Handy–Bessis bounds for the well x⁶ + x⁴ + 0.5x² + 6x

A particle on the whole line has H = p² + V, with V = x⁶ + x⁴ + 0.5x² + 6x and ħ = 2m = 1. Bound the lowest level, E₀.

Bounds, including derived ones, are rounded outwards (lower ones down, upper ones up). Widths come from the printed numbers.

The lowest state has no node, so μₜ = ∫xᵗψ dx are the moments of a positive measure. For a test function h, (H − E)h = R with
  R = −h″ + (x⁶ + x⁴ + 0.5x² + 6x − E)h.
At E = E₀, ∫Rψ dx = 0. Taking h = xᵗ gives
  μₜ₊₆ + μₜ₊₄ + 0.5μₜ₊₂ + 6μₜ₊₁ − Eμₜ − t(t − 1)μₜ₋₂ = 0
With μ₀ = 1, in terms of E, μ₁, μ₂, μ₃, μ₄ and μ₅,
  μ₆ = E − 6μ₁ − 0.5μ₂ − μ₄
  μ₇ = Eμ₁ − 6μ₂ − 0.5μ₃ − μ₅
  μ₈ = 2 − E + 6μ₁ + 0.5μ₂ + Eμ₂ − 6μ₃ + 0.5μ₄
  μ₉ = 6μ₁ − Eμ₁ + 6μ₂ + 0.5μ₃ + Eμ₃ − 6μ₄ + 0.5μ₅

Their Hankel matrix must be positive. For instance,
  μ₄μ₆ − μ₅² = Eμ₄ − 6μ₁μ₄ − 0.5μ₂μ₄ − μ₄² − μ₅² ≥ 0
Where that fails, some h has R > 0, which the integral above forbids at E₀. At E = −2.2,
  h = x⁴ + 3x³ + x² − x + 2.5
  h″ = 12x² + 18x + 2
  R = x¹⁰ + 3x⁹ + 2x⁸ + 2x⁷ + 4x⁶ + 6.5x⁵ + 23.2x⁴ + 12.1x³ − 14.55x² − 5.2x + 3.5
R is positive, with minimum 0.12 at x ≈ −0.855. As h > 0 too, the local energy E + R/h exceeds E, and E₀ > −2.2 (Barta).
At E = 2,
  h = x⁶ + 4x⁵ − x⁴ − 13x³ + 6x² + 18x − 7
  h″ = 30x⁴ + 80x³ − 12x² − 78x + 12
  R = x¹² + 4x¹¹ − 9x⁹ + 5.5x⁸ + 13x⁷ + 20.5x⁶ − 2.5x⁵ − 110x⁴ − 9x³ + 104.5x² + 2
R is positive, with minimum 0.96 at x ≈ −1.37. Here h changes sign at x ≈ −1.54 and 0.380. Kept only where h < 0, so that hR < 0, the test function is a trial state of energy below E, so E₀ < 2.
The table has the best bounds found as more moments are used, each with an exactly checked h. Diagonalization guides the search for E. The interval's width is relative to the first excitation energy, E₁ − E₀ ≈ 5.50.

moments up to | matrix size | E₀ | width | seconds
x⁶ | 4 | ≥ −3.9 | — | 0.02
x⁸ | 5 | ≥ −3.9 | — | 0.02
x¹⁰ | 6 | ≥ −2.1 | — | 0.02
x¹² | 7 | [−1.3, 1.5] | 0.51 | 0.03
x¹⁴ | 8 | [−1.2, −0.27] | 0.17 | 0.03
x¹⁶ | 9 | [−0.66, −0.27] | 0.071 | 0.04
x²⁰ | 11 | [−0.574, −0.521] | 0.0096 | 0.06
x²⁴ | 13 | [−0.5383, −0.5307] | 0.0014 | 0.08
x²⁸ | 15 | [−0.53521, −0.5341] | 2.0×10⁻⁴ | 0.1
x³² | 17 | [−0.53501, −0.534871] | 2.5×10⁻⁵ | 0.2
x⁴⁰ | 21 | [−0.5349072, −0.5349048] | 4.4×10⁻⁷ | 0.3

Any positive factor may multiply both the measure and the test function, which changes the recursion. With moments up to x¹⁶, and factors scaled to the diagonalized state's size:

factor | E₀ | width
exp(−0.2x²) | [−0.67, −0.41] | 0.047
exp(−0.5x²) | [−0.66, −0.494] | 0.030
exp(−x²) | [−0.572, −0.46] | 0.020
exp(−0.1x⁴) | [−0.552, −0.505] | 0.0085
exp(−0.2x⁴) | [−0.548, −0.520] | 0.0051
exp(−0.6x⁴) | ≤ −0.491 | —

With the factor exp(−0.2x⁴),
  R = −h″ + 1.6x³h′ + (0.36x⁶ + x⁴ + 2.9x² + 6x − E)h
  0.36μₜ₊₆ + μₜ₊₄ + 0.1(16t + 29)μₜ₊₂ + 6μₜ₊₁ − Eμₜ − t(t − 1)μₜ₋₂ = 0
At E = −0.62,
  h = x⁸ + 8x⁷ + 10x⁶ − 47x⁵ − 54x⁴ + 150x³ + 38x² − 238.3x + 167.1
  h′ = 8x⁷ + 56x⁶ + 60x⁵ − 235x⁴ − 216x³ + 450x² + 76x − 238.3
  h″ = 56x⁶ + 336x⁵ + 300x⁴ − 940x³ − 648x² + 900x + 76
  R = 0.36x¹⁴ + 2.88x¹³ + 4.6x¹² − 8.92x¹¹ + 6.26x¹⁰ + 125.8x⁹ + 133.3x⁸ − 383.128x⁷ − 735.844x⁶ + 227.56x⁵ + 965.42x⁴ + 188.65x³ − 273.65x² − 45.146x + 27.602
R is positive, with minimum 0.25 at x ≈ −0.614. Also h > 0, so E₀ > −0.62.
At E = −0.47,
  h = x⁸ − 2x⁷ − 9x⁶ + 20x⁵ + 34x⁴ − 72x³ − 19.3x² + 126.6x − 80.4
  h′ = 8x⁷ − 14x⁶ − 54x⁵ + 100x⁴ + 136x³ − 216x² − 38.6x + 126.6
  h″ = 56x⁶ − 84x⁵ − 270x⁴ + 400x³ + 408x² − 432x − 38.6
  R = 0.36x¹⁴ − 0.72x¹³ − 2.24x¹² + 5.2x¹¹ + 18.94x¹⁰ − 28.12x⁹ − 96.978x⁸ + 136.636x⁷ + 327.726x⁶ − 130.4x⁵ − 344.15x⁴ + 20.06x³ + 109.369x² + 9.102x + 0.812
R is positive, with minimum 0.34 at x ≈ −0.889. Here h changes sign at x ≈ −1.98 and 1.02, so E₀ < −0.47.

moments up to | E₀ with this factor | width | seconds
x⁶ | ≥ −2.6 | — | 0.01
x⁸ | [−2.4, 6.7] | 1.7 | 0.03
x¹⁰ | [−1.2, 0.8] | 0.36 | 0.03
x¹² | [−0.73, −0.25] | 0.087 | 0.03
x¹⁴ | [−0.60, −0.486] | 0.021 | 0.04
x¹⁶ | [−0.548, −0.520] | 0.0051 | 0.05
x²⁰ | [−0.5359, −0.5337] | 4.0×10⁻⁴ | 0.07
x²⁴ | [−0.53498, −0.53481] | 3.1×10⁻⁵ | 0.09
x²⁸ | [−0.5349111, −0.534900] | 2.0×10⁻⁶ | 0.1
x³² | [−0.53490680, −0.53490601] | 1.4×10⁻⁷ | 0.2

Perturbation theory about the oscillator 4x², whose lowest state is exp(−x²), multiplies that state by 1 + h₁ + h₂ + …, with
  h₁ = (−576x + 87x² − 54x⁴ − 16x⁶)/384
  h₂ = (−51840x + 1769355x² − 201600x³ + 86265x⁴ + 366336x⁵ + 3900x⁶ + 92160x⁷ + 20100x⁸ + 10944x¹⁰ + 1280x¹²)/1474560
Its partial sums, of the terms as rounded, compare with the best bounds on E₀ as follows.

order | energy term | sum | (sum − nearer bound)/(E₁ − E₀)
0 and 1 | 99/64 ≈ 1.547 | 1.547 | 0.38
2 | ≈ −2.400 | −0.853 | −0.058
3 | ≈ 0.959 | 0.106 | 0.12
4 | ≈ −5.928 | −5.822 | −0.96
5 | ≈ 48.220 | 42.398 | 7.8
6 | ≈ −579.600 | −537.202 | −98

Let E* be the lowest level for V = x⁶ + 0.5x⁴ + 0.5x² + 6x. With test functions exp(−0.2x⁴) h,
  R = −h″ + 1.6x³h′ + (0.36x⁶ + 0.5x⁴ + 2.9x² + 6x − E)h
  0.36μₜ₊₆ + 0.5μₜ₊₄ + 0.1(16t + 29)μₜ₊₂ + 6μₜ₊₁ − Eμₜ − t(t − 1)μₜ₋₂ = 0
  μ₆ = (50E − 300μ₁ − 145μ₂ − 25μ₄)/18
  μ₇ = (50Eμ₁ − 300μ₂ − 225μ₃ − 25μ₅)/18
  μ₈ = (1800 − 1250E + 7500μ₁ + 3625μ₂ + 900Eμ₂ − 5400μ₃ − 4865μ₄)/324
At E = −1,
  h = x⁶ − 3x⁵ − 6x⁴ + 20x³ + 9x² − 38x + 27
  h′ = 6x⁵ − 15x⁴ − 24x³ + 60x² + 18x − 38
  h″ = 30x⁴ − 60x³ − 72x² + 120x + 18
  R = 0.36x¹² − 1.08x¹¹ − 1.66x¹⁰ + 5.7x⁹ + 12.74x⁸ − 30.38x⁷ − 58.58x⁶ + 96x⁵ + 152.4x⁴ − 37x³ − 68.7x² + 4x + 9
R is positive, with minimum 0.20 at x ≈ −0.544. Also h > 0, so E* > −1.
At E = −0.5,
  h = x⁶ + 6x⁵ + 6x⁴ − 20x³ − 6x² + 39x − 20.9
  h′ = 6x⁵ + 30x⁴ + 24x³ − 60x² − 12x + 39
  h″ = 30x⁴ + 120x³ + 72x² − 120x − 12
  R = 0.36x¹² + 2.16x¹¹ + 2.66x¹⁰ − 4.2x⁹ + 13.34x⁸ + 75.44x⁷ + 81.776x⁶ − 95.5x⁵ − 194.05x⁴ + 9.5x³ + 98.39x² + 14.1x + 1.55
R is positive, with minimum 0.25 at x ≈ −1.12. Here h changes sign at x ≈ −1.94 and 0.748, so E* < −0.5.
Moments up to x³² put E* in [−0.81759599, −0.8175950], and E* − E₀ in [−0.28268998, −0.28268820].